How much do the electrons of Pm⁷⁺ repel?

Pm⁷⁺ (xenon-like promethium) has 54 electrons and a fixed nucleus, with H = Σᵢ(−½∇ᵢ² − 61/rᵢ) + W (continuum, nonrelativistic, atomic units), where W sums 1/rᵢⱼ over 1431 pairs. Bound ⟨W⟩ and ⟨Σ1/rᵢ⟩ in an exact ground state, of energy E.

Bounds are rounded outwards (lower ones down, upper ones up). The gap and percentages come from the printed numbers.

The Hartree–Fock determinant [Kr] 4d¹⁰ 4f³ 5s² 5p³ ⁷I gives E ≤ −9643. So for any number t, a lower bound L on H + tW gives, in the ground state, t⟨W⟩ ≥ L − E ≥ L + 9643. Smearing the 54 electrons to Gaussians of width s lowers their repulsion, and their difference from a screening charge (charges q shaped like exp(−r²/a²)) has a positive Coulomb energy. Dropping that square gives Onsager's inequality W ≥ Σᵢu(rᵢ) − D, with u(r) = maxₛ[Σq erf(r/√(a² + s²))/r − 1/(√(2π)s)] and D = ΣΣqq′/√(π(a² + a′²)). That leaves independent electrons, whose lowest levels we add up. At t = 0, (q, a) = (1.9, 0.025), (7.1, 0.077), (17.7, 0.21), (26.3, 0.63) gives D ≤ 3565.79 (the unrounded sum of self-energies near 57.6, 261, 595, 438 and cross terms near 188, 179, 89.4, 634, 332, 791). At a few radii, with one term for each Gaussian and the smeared electron's self-energy last, adding the terms as rounded:

r | best s | u(r) | screened charge 61 − ru
0.01 | 0.016 | 70 + 101 + 95 + 47 − 25 = 288 | 58.1
0.03 | 0.021 | 51 + 96 + 94 + 47 − 19 = 269 | 52.9
0.1 | 0.042 | 18.9 + 63.4 + 86.9 + 46.6 − 9.5 = 206.3 | 40.4
0.3 | 0.099 | 6.3 + 23.6 + 55.0 + 43.3 − 4.0 = 124.2 | 23.7
1 | 0.32 | 1.90 + 7.10 + 17.70 + 25.11 − 1.25 = 50.56 | 10.4
3 | 1.3 | 0.63 + 2.36 + 5.89 + 8.74 − 0.31 = 17.31 | 9.1

Lower bounds on the filled levels of −½∇² − 61/r + u are 1s² −1586.61, 2s² −256.17, 2p⁶ −244.41, 3s² −59.77, 3p⁶ −54.43, 3d¹⁰ −44.23, 4s² −15.28, 4p⁶ −13.17, 4d¹⁰ −9.35, 5s² −5.30, 4f⁶ −4.64, so E ≥ −6281.96 − 3565.79 ≥ −9848. That gap, 205 or 2.1% of the upper bound's size, gets divided by t, so t can't be small, while a large t distorts the atom.

The ground state's kinetic energy is |E| (virial theorem), so rescaling it gives the sharper 2|E| − t⟨W⟩ ≤ 2√(|E||L|). As |E| − √(|E||L|) grows with |E| here, 9643 may stand for |E|. The table shows both versions.

t | L | ⟨W⟩, plain | ⟨W⟩, rescaled
−1 | −14187 | ≤ 4544 | ≤ 4107
−0.95 | −13927 | ≤ 4510 | ≤ 4097
−0.7 | −12690 | ≤ 4353 | ≤ 4055
−0.5 | −11781 | ≤ 4276 | ≤ 4063
−0.3 | −10947 | ≤ 4347 | ≤ 4209
−0.2 | −10559 | ≤ 4580 | ≤ 4477
−0.1 | −10191 | ≤ 5480 | ≤ 5405
0.1 | −9536 | ≥ 1070 | ≥ 1072
0.2 | −9246 | ≥ 1985 | ≥ 2005
0.3 | −8980 | ≥ 2210 | ≥ 2249
0.5 | −8525 | ≥ 2236 | ≥ 2304
0.7 | −8149 | ≥ 2134 | ≥ 2224
1 | −7696 | ≥ 1947 | ≥ 2056

At t = −0.7, with u and D multiplied by 0.3, (q, a) = (1.7, 0.024), (6, 0.067), (15.9, 0.16), (30.2, 0.35) gives 0.3D ≤ 1514.99 (the unrounded sum of self-energies near 14.4, 64.3, 189, 312 and cross terms near 48.5, 56.6, 49.5, 186, 172, 422) and, per electron, the lower bounds 1s² −1761.42, 2s² −387.77, 2p⁶ −383.55, 3s² −151.41, 3p⁶ −149.09, 3d¹⁰ −144.72, 4s² −77.94, 4p⁶ −76.69, 4d¹⁰ −74.38, 4f⁸ −71.29, so H + tW ≥ −11174.38 − 1514.99 ≥ −12690. Hence ⟨W⟩ ≤ 2(9643 − √(9643 × 12690))/(−0.7) ≤ 4055.

At t = 0.5, with u and D multiplied by 1.5, (q, a) = (2.2, 0.027), (7.3, 0.087), (19.2, 0.26), (13.4, 1.1) gives 1.5D ≤ 3437.80 (the unrounded sum of self-energies near 107, 367, 848, 97.7 and cross terms near 298, 274, 45.3, 865, 150, 385) and, per electron, the lower bounds 1s² −1518.06, 2s² −211.58, 2p⁶ −196.19, 3s² −35.66, 3p⁶ −29.46, 3d¹⁰ −17.69, 4s² −4.59, 4p⁶ −2.74, 18 at the edge of the continuum −0.01, so H + tW ≥ −5087.20 − 3437.80 ≥ −8525. Hence ⟨W⟩ ≥ 2(9643 − √(9643 × 8525))/0.5 ≥ 2304.

So 2304 ≤ ⟨W⟩ ≤ 4055, around the determinant's 3377. The width is 52% of that value and 8.5 times the energy gap, and rescaling removed 14% of the plain interval. The virial theorem also gives 61⟨Σ1/rᵢ⟩ = ⟨W⟩ + 2|E|, so ⟨Σ1/rᵢ⟩ is between (2304 + 19286)/61 ≥ 353 and (4055 + 19696)/61 ≤ 390. The determinant has 2 × 60.5 + 2 × 14.0 + 6 × 14.0 + 2 × 5.3 + 6 × 5.2 + 10 × 5.1 + 2 × 2.2 + 6 × 2.1 + 10 × 1.9 + 3 × 1.6 + 2 × 0.9 + 3 × 0.9 ≈ 371, subshell by subshell. The ratio of repulsion to nuclear attraction, ⟨W⟩/(⟨W⟩ + 2|E|), lies between 0.104 and 0.174.